Enclosing the natural occupation numbers of triplet HSAs

HSAs lies in the yz plane, with z pointing from S to As and H on the +y side. It has S–H = 1.36 Å, S–As = 2.24 Å and ∠HSAs = 96°. Ĥ is the Coulomb Hamiltonian of 12 electrons (38 more are frozen) in 9 orbitals: 15a′² 16a′² 17a′² 18a′² 6a″² 19a′¹ 7a″¹ of Hartree–Fock (ROHF) in cc-pVDZ, and the 2 virtual combinations closest to the STO-3G space. Its rounded integrals define a finite-basis problem, not the continuum one. Energies are in mEh, with totals counted from E(ROHF) = −2632.287 Eh. The spin-averaged Fock levels are 15a′ −977 (72% on S), 16a′ −715 (75% on As), 17a′ −538 (61% on S), 18a′ −418 (56% on S), 6a″ −400 (93% on S), 19a′ −161 (98% on As), 7a″ −143 (93% on As), 20a′ 228 (59% on As) and 21a′ 397. Percentages are uncertified weights of orbitals on atoms and, below, of vectors in excitations i → a of the ROHF determinant (only the largest are listed).

ψ is the lowest of 1722 ³A″ states (in Cs), and n₁ ≥ … ≥ n₉ are the eigenvalues of its spin-summed one-electron density matrix. Given sharp floors L under its energy and β under the next level, bound them from the energies E and occupations of trial states φ: configuration interaction truncated by excitation rank. Bounds are rounded outwards. Widths are taken from the printed bounds; other table entries, intermediate steps and diagnostics use unrounded values.

As an exception, sums of occupations come from their rounded bounds. The margin (±) from Weyl's inequality is rounded up.

The second ³A″ level (90% 18a′ → 19a′), rounded down, is β = 114. A verified Cholesky factorization of Ĥ − β plus a rank-one term proves that only ψ lies below it (this step needs the whole matrix, and is not timed below). A converged Temple bound gives L ≈ −40.334. By Eckart, the angle between φ and ψ has sin²θ ≤ (E − L)/(β − L). Half of any orbital's occupation is a probability, sin²α, and no measurement separates two states by more than their angle, so α moves by at most θ. By min–max this holds for each n_k.

CISD lies 1.2489 above L, so θ ≤ arcsin √(1.2489/154.334) ≈ 0.09008. Its n₈ = 0.0363 has α = 0.1351, so ψ's lies between 2 sin²(0.1351 − θ) and 2 sin²(0.1351 + θ), in [0.004, 0.100]. Its n₅ = 1.9687 has α = 1.4454, so ψ's lies between 2 sin²(1.4454 − θ) and 2 sin²(1.4454 + θ), in [1.908, 1.998]. Weyl's inequality with the trace distance gives only n₈ = 0.0363 ± 0.180, which does not even prove it positive. The last column divides by the uncertified true n₈ = 0.0400.
φ | dimension | ms to find φ | E − L | θ ≤ | true θ (uncertified) | n₅ of φ | of ψ | n₈ of φ | of ψ | width/n₈
ROHF | 1 | <0.1 | 40.3 | 0.537 | 0.21 | 2 | [1.477, 2] | 0 | [0, 0.523] | 13
CIS | 32 | 0.3 | 38.3 | 0.522 | 0.20 | 1.9962 | [1.426, 2] | 0.0038 | [0, 0.574] | 14
CISD | 250 | 3 | 1.25 | 0.0901 | 0.030 | 1.9687 | [1.908, 1.998] | 0.0363 | [0.004, 0.100] | 2.4
CISDT | 824 | 59 | 0.638 | 0.0644 | 0.018 | 1.9671 | [1.926, 1.992] | 0.0382 | [0.011, 0.082] | 1.8
CISDTQ | 1449 | 310 | 0.00967 | 0.00792 | 0.0020 | 1.9655 | [1.9612, 1.9695] | 0.0400 | [0.0356, 0.0446] | 0.23
CISDTQ5 | 1698 | 540 | 5.27×10⁻⁵ | 0.000585 | 0.00013 | 1.9654 | [1.96513, 1.96575] | 0.0400 | [0.03971, 0.04038] | 0.017

With CISDTQ5's θ ≤ 0.000585:
occupation | φ's natural orbital | in φ | α | in ψ
n₁ | 85% 15a′ | 1.99759 | 1.53605 | [1.99750, 1.99767]
n₂ | 83% 16a′ | 1.99481 | 1.51985 | [1.99469, 1.99494]
n₃ | 100% 6a″ | 1.99212 | 1.50798 | [1.99197, 1.99227]
n₄ | 69% 17a′ | 1.97516 | 1.45911 | [1.97489, 1.97542]
n₅ | 80% 18a′ | 1.96544 | 1.43897 | [1.96513, 1.96575]
n₆ | 100% 7a″ | 1.00711 | 0.78895 | [1.0059, 1.0083]
n₇ | 100% 19a′ | 1.00124 | 0.78602 | [1, 1.0025]
n₈ | 99% 20a′ | 0.04004 | 0.14198 | [0.03971, 0.04038]
n₉ | 99% 21a′ | 0.02649 | 0.11533 | [0.02621, 0.02676]

The weak occupations, from n₈ on, add up to [0.0659, 0.0672], while 12 less the others gives [0.0631, 0.0700]. Between 0.02 and 1.98, a common rule for choosing active orbitals, lie n₄ to n₉, and provably no others. Lowering L by 0.1 would widen n₈ to [0.027, 0.056], by 1 to [0.007, 0.098] and by 10 to [0, 0.291].

Varying ∠HSAs, with new orbitals, CISDTQ5 gives:
∠HSAs | E − L | β − L | θ ≤ | n₅ of φ | of ψ | n₈ of φ | of ψ
90° | 4.61×10⁻⁵ | 157 | 0.000543 | 1.9649 (18a′) | [1.96464, 1.96522] | 0.0408 (20a′) | [0.04049, 0.04112]
96° | 5.27×10⁻⁵ | 154 | 0.000585 | 1.9654 (18a′) | [1.96513, 1.96575] | 0.0400 (20a′) | [0.03971, 0.04038]
120° | 0.000102 | 148 | 0.000830 | 1.9650 (18a′) | [1.96457, 1.96545] | 0.0415 (20a′) | [0.04103, 0.04199]
140° | 0.000184 | 145 | 0.00113 | 1.9612 (18a′) | [1.9605, 1.9618] | 0.0485 (20a′) | [0.0477, 0.0492]
160° | 0.000372 | 122 | 0.00175 | 1.9572 (17a′) | [1.9561, 1.9582] | 0.0543 (20a′) | [0.0532, 0.0555]

So n₈ is lower at 96° than at any other value shown.